Matching powers in a factorization for a sech-type well on the line

(a) A particle on the line has H = −d²/dx² + V with V = (45/4) sech²x − (5/4) sech⁴x − 11 sech⁶x − 5 sech⁸x − sech¹⁰x (ħ²/2m = 1). E₀ is its lowest energy. Choose the factorization so as to cancel as much of V as possible. Does it give E₀ exactly?
(b) As in (a), with V = 12 sech²x − (13/4) sech⁴x − 12 sech⁶x − 5 sech⁸x − sech¹⁰x.
(c) As in (a), with V = 12 sech²x − (29/4) sech⁴x − 14 sech⁶x − 5 sech⁸x − sech¹⁰x.

Bounds are rounded outwards (lower ones down, upper ones up). Gaps and percentages come from the rounded numbers as printed.

(a) The ground state has no node, so work among even states. Put y = sech²x ∈ (0, 1], so that y′ = −2y tanh x, tanh²x = 1 − y and V = 45y/4 − 5y²/4 − 11y³ − 5y⁴ − y⁵.

For real W(x), integrating ‖ψ′ + Wψ‖² by parts gives H = A†A + U, with A = d/dx + W and U = V + W′ − W². As A†A ≥ 0, E₀ ≥ inf U, and a number lies under U if the difference can be written with no negative term. Take W = (k + by + ay²) tanh x, and cancel the coefficients in U of
  y⁵: a² − 1 = 0, take a = 1
  y⁴: −a² + 2ab − 5 = 2b − 6 = 0, so b = 3
  y³: −2ab + 2ak + b² + 5a − 11 = 2k − 3 = 0, so k = 3/2

With W = (3/2 + 3y + y²) tanh x,
  W′ = −9y/2 + 5y² + 5y³ and W² = 9/4 + 27y/4 + 3y² − 6y³ − 5y⁴ − y⁵
  U = 3y²/4 − 9/4
  U + 9/4 = 3y²/4 ≥ 0
so E₀ ≥ −9/4 = −2.25, though not with equality, as U isn't constant.

It pays to cancel less. For W = (16y/3) tanh x,
  W′ = 16y² − 32y/3 and W² = 256y²/9 − 256y³/9
  U = 7y/12 − 493y²/36 + 157y³/9 − 5y⁴ − y⁵
  U + 428/243 = (y − 5/6)²[(1 − y)(23/36 + 23y/3 + y²) + 1585/864] + (151/864)(y − 1/2)² ≥ 0
so E₀ ≥ −428/243 > −1.762.

Upper bound. The mean energy of any trial state is at least E₀. Take ψ = φ = sech⁴x, so that ψ′/φ = −4 tanh x. Averaging over the normalized φ², ⟨yⁿ⁺¹⟩/⟨yⁿ⟩ = 2(n + 4)/(2n + 9), so ⟨y⟩ = 8/9, ⟨y²⟩ = 80/99, ⟨y³⟩ = 320/429, ⟨y⁴⟩ = 896/1287 and ⟨y⁵⟩ = 14336/21879. Then
  kinetic = ⟨16 − 16y⟩ = 16 − 128/9 = 16/9
  potential = ⟨45y/4 − 5y²/4 − 11y³ − 5y⁴ − y⁵⟩ = 10 − 100/99 − 320/39 − 4480/1287 − 14336/21879 = −2222/663
and E₀ ≤ 16/9 − 2222/663 = −3130/1989 < −1.573.

So −1.762 ≤ E₀ ≤ −1.573, a gap of 12% of the binding energy. Numerically (uncertified) E₀ ≈ −1.6403. On the same scale the lower bounds −2.250 and −1.762 miss it by 37% and 7.4%, and the upper by 4.1%.

(b) Put y = sech²x ∈ (0, 1], so that y′ = −2y tanh x, tanh²x = 1 − y and V = 12y − 13y²/4 − 12y³ − 5y⁴ − y⁵.

Take W = (k + by + ay²) tanh x, and cancel the coefficients in U of
  y⁵: a² − 1 = 0, take a = 1
  y⁴: −a² + 2ab − 5 = 2b − 6 = 0, so b = 3
  y³: −2ab + 2ak + b² + 5a − 12 = 2k − 4 = 0, so k = 2

With W = (2 + 3y + y²) tanh x,
  W′ = −4y + 5y² + 5y³ and W² = 4 + 8y + y² − 7y³ − 5y⁴ − y⁵
  U = 3y²/4 − 4
  U + 4 = 3y²/4 ≥ 0
so E₀ ≥ −4, though not with equality, as U isn't constant.

It pays to cancel less. For W = (17y/3) tanh x,
  W′ = 17y² − 34y/3 and W² = 289y²/9 − 289y³/9
  U = 2y/3 − 661y²/36 + 181y³/9 − 5y⁴ − y⁵
  U + 43/12 = (1 − y)[(1 − y)[(1 − y)(8/9 + 8y + y²) + 71/36] + 13/18] ≥ 0
so E₀ ≥ −43/12 > −3.584.

Upper bound. Take ψ = φ = (sech x)^(9/2), so that ψ′/φ = −(9/2) tanh x. Averaging over the normalized φ², ⟨yⁿ⁺¹⟩/⟨yⁿ⟩ = (2n + 9)/(2(n + 5)), so ⟨y⟩ = 9/10, ⟨y²⟩ = 33/40, ⟨y³⟩ = 429/560, ⟨y⁴⟩ = 1287/1792 and ⟨y⁵⟩ = 2431/3584. Then
  kinetic = ⟨81/4 − 81y/4⟩ = 81/4 − 729/40 = 81/40
  potential = ⟨12y − 13y²/4 − 12y³ − 5y⁴ − y⁵⟩ = 54/5 − 429/160 − 1287/140 − 6435/1792 − 2431/3584 = −13679/2560
and E₀ ≤ 81/40 − 13679/2560 = −1699/512 < −3.318.

So −3.584 ≤ E₀ ≤ −3.318, a gap of 7.9% of the binding energy. Numerically (uncertified) E₀ ≈ −3.3749. On the same scale the lower bounds −4.000 and −3.584 miss it by 19% and 6.2%, and the upper by 1.7%.

(c) Put y = sech²x ∈ (0, 1], so that y′ = −2y tanh x, tanh²x = 1 − y and V = 12y − 29y²/4 − 14y³ − 5y⁴ − y⁵.

Take W = (k + by + ay²) tanh x, and cancel the coefficients in U of
  y⁵: a² − 1 = 0, take a = 1
  y⁴: −a² + 2ab − 5 = 2b − 6 = 0, so b = 3
  y³: −2ab + 2ak + b² + 5a − 14 = 2k − 6 = 0, so k = 3

With W = (3 + 3y + y²) tanh x,
  W′ = −3y + 5y² + 5y³ and W² = 9 + 9y − 3y² − 9y³ − 5y⁴ − y⁵
  U = 3y²/4 − 9
  U + 9 = 3y²/4 ≥ 0
so E₀ ≥ −9, though not with equality, as U isn't constant.

It pays to cancel less. For W = (41y/6) tanh x,
  W′ = 41y²/2 − 41y/3 and W² = 1681y²/36 − 1681y³/36
  U = −5y/3 − 301y²/9 + 1177y³/36 − 5y⁴ − y⁵
  U + 26/3 = (y − 9/10)²[y(1 − y)(39/5 + y) + 6059y/450 + 11632/1125] + (2734/9375 − 839y/3000) ≥ 0
so E₀ ≥ −26/3 > −8.67.

Upper bound. Take ψ = φ = (sech x)^(13/2), so that ψ′/φ = −(13/2) tanh x. Averaging over the normalized φ², ⟨yⁿ⁺¹⟩/⟨yⁿ⟩ = (2n + 13)/(2(n + 7)), so ⟨y⟩ = 13/14, ⟨y²⟩ = 195/224, ⟨y³⟩ = 1105/1344, ⟨y⁴⟩ = 4199/5376 and ⟨y⁵⟩ = 4199/5632. Then
  kinetic = ⟨169/4 − 169y/4⟩ = 169/4 − 2197/56 = 169/56
  potential = ⟨12y − 29y²/4 − 14y³ − 5y⁴ − y⁵⟩ = 78/7 − 5655/896 − 1105/96 − 20995/5376 − 4199/5632 = −446667/39424
and E₀ ≤ 169/56 − 446667/39424 = −46813/5632 < −8.31.

So −8.67 ≤ E₀ ≤ −8.31, a gap of 5.2% of the zero-point energy (6.90). Numerically (uncertified) E₀ ≈ −8.354. On the same scale the lower bounds −9.00 and −8.67 miss it by 9.4% and 4.6%, and the upper by 0.64%.